Band bottom of a body-centred tetragonal array of quantum dots with space group I4/m

A particle in the infinite continuum has H = −∇²/(4π²) + V. The cell is spanned by perpendicular vectors of lengths 1, 1 and 0.8, with the extra translation (1/2, 1/2, 1/2). With centres in fractional coordinates, V = −1.5 in cubes of side 0.22 (parallel to the axes) centred at (0.1, 1/4, 0.2), (0.1, 1/4, 0.8), (1/4, 0.6, 0.3), (1/4, 0.6, 0.7), (1/4, 0.9, 0.2), (1/4, 0.9, 0.8), (0.4, 1/4, 0.3) and (0.4, 1/4, 0.7); and V = 0 elsewhere. Bound its least energy E₀.

Bounds are rounded outwards (lower ones down, upper ones up), and each term in a sum's upper bound is rounded up. Percentage widths come from the printed numbers.

The cubes fill f = 16×0.22³/0.8 ≈ 0.21296 of the cell. So ⟨V⟩ ≈ −0.31944, its variance is σ² ≈ 0.37712, and −1.5 ≤ E₀ ≤ −0.3194. Wave vectors are listed in the reciprocal basis, so exp(2πi G·r) is periodic for integers G = (h, j, l) with h + j + l even, and |G|² = h² + j² + 1.5625l². The ground state is periodic, and every wave but the constant has kinetic energy t = |G|² ≥ 2. Temple's bound is ⟨V⟩ − σ²/(2 − 1.5 − ⟨V⟩) ≥ −0.780. Capping all those t at 2 lowers H to 2 + V minus 2 times the projector on the constant. So E is a lower bound if 2 + V − E is positive, with harmonic mean at least 2. At E = −0.5875 that mean is 1/(0.21296/1.0875 + 0.78704/2.5875) ≈ 2.00002.

The Fourier coefficients are V(G) = V f F S, where F is the product of sin x/x at x = π × side × each Cartesian component of G, and S is the mean of exp(−2πi G·r) over the centres. Let w sum |V(G)|² over a set of equivalent G, so that by Parseval the w total σ². Among the first shells, it vanishes for (1, 1, 0) and (1, 1, 2). Off the constant, H ≥ t − 1.5, so by the Schur complement any E below 0.5 with Σ w/(t − 1.5 − E) ≤ ⟨V⟩ − E is a lower bound. Try E = −0.378, with F and w calculated from unrounded values:

G | count | t | F | S | w | w/(t − 1.122) ≤
(1, 0, 1) | 8 | 2.5625 | 0.812 | 0.125 | 0.00840 | 0.00584
(2, 0, 0) | 4 | 4 | 0.711 | −0.345 | 0.02460 | 0.00855
(0, 0, 2) | 2 | 6.25 | 0.572 | −0.809 | 0.04365 | 0.00852
(2, 1, 1) | 8 | 6.5625 | 0.577 | −0.272 | 0.02009 | 0.00370
(1, 2, 1) | 8 | 6.5625 | 0.577 | 0.022 | 0.000131 | 0.00003
(2, 2, 0) | 4 | 8 | 0.505 | −0.309 | 0.00994 | 0.00145

The remaining 0.27031, or 72% of σ², has t ≥ 10 and adds at most 0.03045. The total, 0.05854, is under ⟨V⟩ − E ≥ 0.05855, so E₀ ≥ −0.378, which beats −0.5875.

Now keep all waves below t = Λ, and write [g] for a function's matrix in them. Schur's bound subtracts ([V²] − [V]²)/(Λ − 1.5 − E) from [V]. Capping the kinetic energy at Λ replaces [V] by [1/(Λ + V − E)]⁻¹ − Λ + E, since a positive g is at least [1/g]⁻¹. Either way, E is a lower bound if t plus that matrix has no eigenvalue below E.

waves | Λ | Ritz (upper) | Schur | capped | width/(⟨V⟩ − E₀) | time
1 | 2 | −0.31 | −0.65 | −0.59 | 774% | 3 ms
17 | 6.25 | −0.328 | −0.400 | −0.394 | 183% | 5 ms
47 | 10 | −0.340 | −0.375 | −0.373 | 91% | 8 ms
167 | 22.25 | −0.3540 | −0.3610 | −0.3609 | 19% | 42 ms
369 | 38.6 | −0.3546 | −0.3581 | −0.3580 | 9.4% | 0.2 s
995 | 72 | −0.3556 | −0.3568 | −0.3568 | 3.3% | 2.4 s

So −0.3568 ≤ E₀ ≤ −0.3556. The table's percentages take ⟨V⟩ − E₀ as 0.03616. From 167 waves on, the width falls about as Λ^−1.5. The Ritz state has kinetic energy 0.039, and 26% of its weight in the cubes, which fill 21%.

Second-order perturbation theory has Σw/t ≈ 0.00328 + 0.00615 + 0.00698 + 0.00306 + 0.00002 + 0.00124, plus at most 0.02704. Its energy, in [−0.3673, −0.3401], isn't placed on either side of E₀ by these bounds.

At other strengths:

V scaled by | ⟨V⟩ | capped, one wave | E₀ from 369 waves
−1 | 0.3194 | 0.1932 | [0.2862, 0.2890]
0.25 | −0.0799 | −0.0930 | [−0.08215, −0.08194]
1 | −0.3194 | −0.5875 | [−0.3580, −0.3546]
4 | −1.2778 | −4.5604 | [−2.008, −1.941]